A Delsarte–Yudin test of 3 mutually unbiased bases in dimension 3 as a ground state of 1/(r² + 1)² on ℂP²

N = 9 pure states of a system with 3 levels act as classical particles. Unit vectors x and y have the distance r = √(1 − |⟨x,y⟩|²). The energy E sums 1/(r² + 1)² over all 36 pairs, and E₀ is its minimum. The candidate is 3 of the 4 mutually unbiased bases that are known to exist here.

Bounds are rounded outwards (lower ones down, upper ones up). Unlike other decimals, differences from a bound (also as percentages) use its printed value.

A vector is orthogonal to the 2 others of its basis, and has squared overlap 1/3 with the 6 in other bases.

With t = |⟨x,y⟩|², a pair has f(t) = 1/(2 − t)². The zonal polynomials of ℂP² are P₁ = (3t − 1)/2, P₂ = (10t² − 8t + 1)/3, P₃ = (35t³ − 45t² + 15t − 1)/4, … Decimals are calculated from unrounded values, and then rounded.
t | partners n | f | P₁ | P₂ | P₃
0 | 2 | 1/4 | −1/2 | 1/3 | −1/4
1/3 | 6 | 9/25 | 0 | −5/27 | 2/27
So E/N = ½ Σ n f = 133/100. The candidate's structure factors S_k = 1 + Σ n P_k are S₁ = 0, S₂ = 5/9, S₃ = 17/18, so it's a 1-design. Any configuration's S_k are sums of squares, and for h = Σ c_k P_k,
2E/N = 9c₀ − h(1) + Σ n (f − h) + Σ_(k≥1) c_k S_k.
A bound needs h ≤ f and c₁, c₂, … ≥ 0.

Interpolating f at its own 0, 1/3, 1/3 gives Newton coefficients 1/4, 33/100, 153/500, and h = 377/1000 + (197/625) P₁ + (459/5000) P₂. It proves E₀/N ≥ 1.3045, and misses the candidate by (c₂S₂)/2 ≈ 0.0255.

With S₁ = 0 the 8 partners have the mean t = 1/4, so Jensen's inequality suggests a tangent there. At t = 1/4, f = 16/49 and f′ = 128/343, so the tangent is h = 368/1029 + (256/1029) P₁. The slack f − h = (16/343)(t − 1/4)²(23 − 8t)/(2 − t)² is nonnegative on [0, 1). Hence E₀/N ≥ (9c₀ − h(1))/2 = (9 × 368/1029 − 208/343)/2, and
1.3061 ≤ E₀/N ≤ 1.3300.

These bounds differ by 0.0239, which is 11% of the 0.215 saved over random positions. Of the slack, 70.2% comes from t = 0 and 29.8% from t = 1/3. The candidate is not a ground state: numerical descent reaches a verified E/N ≤ 1.3062, which is below the candidate's E/N by 0.0238, or over 99% of the gap. So 1.3061 ≤ E₀/N ≤ 1.3062.